Magnetization steps of spins 3/2 on a 10-site fragment of the body-centred cubic lattice

All 10 sites have spin s = 3/2. H = Σ J Sᵢ·Sⱼ over 16 bonds:
J = 1 on 1–4, 1–6, 2–4, 2–5, 2–6, 2–7, 3–5, 3–7, 4–8, 4–9, 5–9, 5–10, 6–8, 6–9, 7–9, 7–10
Bound the lowest energy E(S) of each total spin. With M the total Sᶻ, which M are provably the ground state's in H − hM?

Bounds on E(S) are rounded outwards (lower ones down, upper ones up), and the largest ε is rounded up. Gaps, steps and percentages come from the printed numbers.

The polarized state has E(15) = 16×2.25 = 36. A magnon Σ uᵢS⁻ᵢ lowers this by ε if εuᵢ = Σⱼ J sⱼ(uᵢ − uⱼ). Here Σⱼ J sⱼ is 3 on {1,3,8,10} and 6 on {2,4,5,6,7,9}, which leads to ε(ε − 3)²(ε − 6)³(ε² − 9ε + 9)(ε² − 15ε + 45) = 0. The largest ε is the top root of ε² − 15ε + 45, just under 10.8542. With each spin split into 2s spins 1/2, magnons are bosons whose hard cores and SᶻSᶻ repulsion (J > 0) only raise the energy, so E(15 − k) ≥ 36 − 10.8542k, and ε is the saturation field.

For S = 4, split H − 2.5M into solvable pieces, whose minima add up to a lower bound. S(A) sums the spins on the sites A, and a ⊗ b → c gives the sizes of two spins and of their sum. M′ is a piece's own M:
  0.5 S(2,9)·S(4,5,6,7) is least at 3 ⊗ 6 → 3: 0.5×(−21) = −10.5
  0.5 S(4,6)·S(1,2,8) − 1.25M′ is least at 3 ⊗ 9/2 → 3/2: 0.5×(−16.5) − 1.25×(3/2) = −10.125; likewise S(4,6)·S(1,8,9), S(5,7)·S(2,3,10) and S(5,7)·S(3,9,10)
Bonds in several pieces get their full J: 2×0.5 = 1 on 1–4, 2–4 (and bonds equivalent by symmetry). The pieces' fields total 2×1.25 = 2.5 on every site. The sum is −10.5 − 4×10.125 = −51, so at M = S, E(S) ≥ −51 + 2.5S.

A moment bound minimizes ⟨H⟩ requiring only ⟨O†O⟩ ≥ 0 for spin polynomials O of a given degree (at degree 3, scalars and vectors on connected sites), and that S² acts as S(S+1) in the moments used. From degree 2 it also uses two facts about a sector's lowest state: ⟨[H, Sᵢ·Sⱼ×Sₖ]⟩ = 0, and ⟨[O, [H, O]]⟩ ≥ 0 for O = Σ c Sᵢ·Sⱼ. At S = 4 the sizes are 9 (<0.1 s), 107 (0.1 s) and 372 (0.3 s) moments. Certified bounds on E(S), with the pieces retuned for each S:
S | multiplets | magnons ≥ | pieces ≥ | degree 1 ≥ | degree 2 ≥ | degree 3 ≥ | trial ≤
14 | 9 | 25.145 | 24.857 | 2.504 | 25.084 | 25.145 | 25.146
13 | 45 | 14.291 | 14.588 | −6.800 | 15.097 | 15.215 | 15.220
12 | 165 | 3.437 | 5.000 | −15.327 | 6.011 | 6.179 | 6.188
11 | 485 | −7.417 | −3.800 | −23.109 | −2.213 | −2.005 | −1.990
10 | 1197 | −18.271 | −12.000 | −30.172 | −9.615 | −9.383 | −9.363
9 | 2553 | −29.126 | −18.750 | −36.537 | −16.241 | −16.001 | −15.977
8 | 4785 | −39.980 | −25.125 | −42.225 | −22.132 | −21.898 | −21.873
7 | 7965 | −50.834 | −30.800 | −47.249 | −27.322 | −27.105 | −27.081
6 | 11,845 | −61.688 | −35.000 | −51.622 | −31.834 | −31.644 | −31.622
5 | 15,753 | −72.542 | −38.500 | −55.355 | −35.684 | −35.530 | −35.511
4 | 18,657 | −83.397 | −41.000 | −58.454 | −38.880 | −38.772 | −38.759
3 | 19,425 | −94.251 | −42.000 | −59.013 | −41.398 | −41.371 | −41.369
2 | 17,225 | −105.105 | −42.000 | −56.487 | −39.653 | −39.590 | −39.573
1 | 11,925 | −115.959 | −42.000 | −53.785 | −37.799 | −37.706 | −37.685
0 | 4269 | −126.813 | −42.000 | −49.864 | −35.811 | −35.706 | −35.699

Relative to the spectrum's width, about 36 + 41.369 = 77.369, the worst gaps to the trial energies are 118% for magnons (at S = 0), 8.1% for pieces (at S = 0), 29% for degree 1 (at S = 14), 0.34% for degree 2 (at S = 9) and 0.032% for degree 3 (at S = 8).

M = S is lowest wherever its trial energy − hS is below the lower bound − hS′ of every other spin S′. That proves these steps below saturation:
  M = 3 between h = 0 and −38.772 + 41.369 = 2.597
  M = 4 between h = −38.759 + 41.371 = 2.612 and −35.53 + 38.759 = 3.229
  M = 5 between h = −35.511 + 38.772 = 3.261 and −31.644 + 35.511 = 3.867
  M = 6 between h = −31.622 + 35.53 = 3.908 and −27.105 + 31.622 = 4.517
  M = 7 between h = −27.081 + 31.644 = 4.563 and −21.898 + 27.081 = 5.183
  M = 8 between h = −21.873 + 27.105 = 5.232 and −16.001 + 21.873 = 5.872
  M = 9 between h = −15.977 + 21.898 = 5.921 and −9.383 + 15.977 = 6.594
  M = 10 between h = −9.363 + 16.001 = 6.638 and −2.005 + 9.363 = 7.358
  M = 11 between h = −1.99 + 9.383 = 7.393 and 6.179 + 1.99 = 8.169
  M = 12 between h = 6.188 + 2.005 = 8.193 and 15.215 − 6.188 = 9.027
  M = 13 between h = 15.22 − 6.179 = 9.041 and 25.145 − 15.22 = 9.925
  M = 14 between h = 25.146 − 15.215 = 9.931 and 36 − 25.146 = 10.854
The widest of these, at 1/5 of the full M, spans 24% of the saturation field. With the upper and lower bounds swapped, the same test shows that S = 0, 1 and 2 are never lowest at any h ≥ 0. The graph is bipartite, so Lieb–Mattis gives S = 3 at h = 0 without any numerics.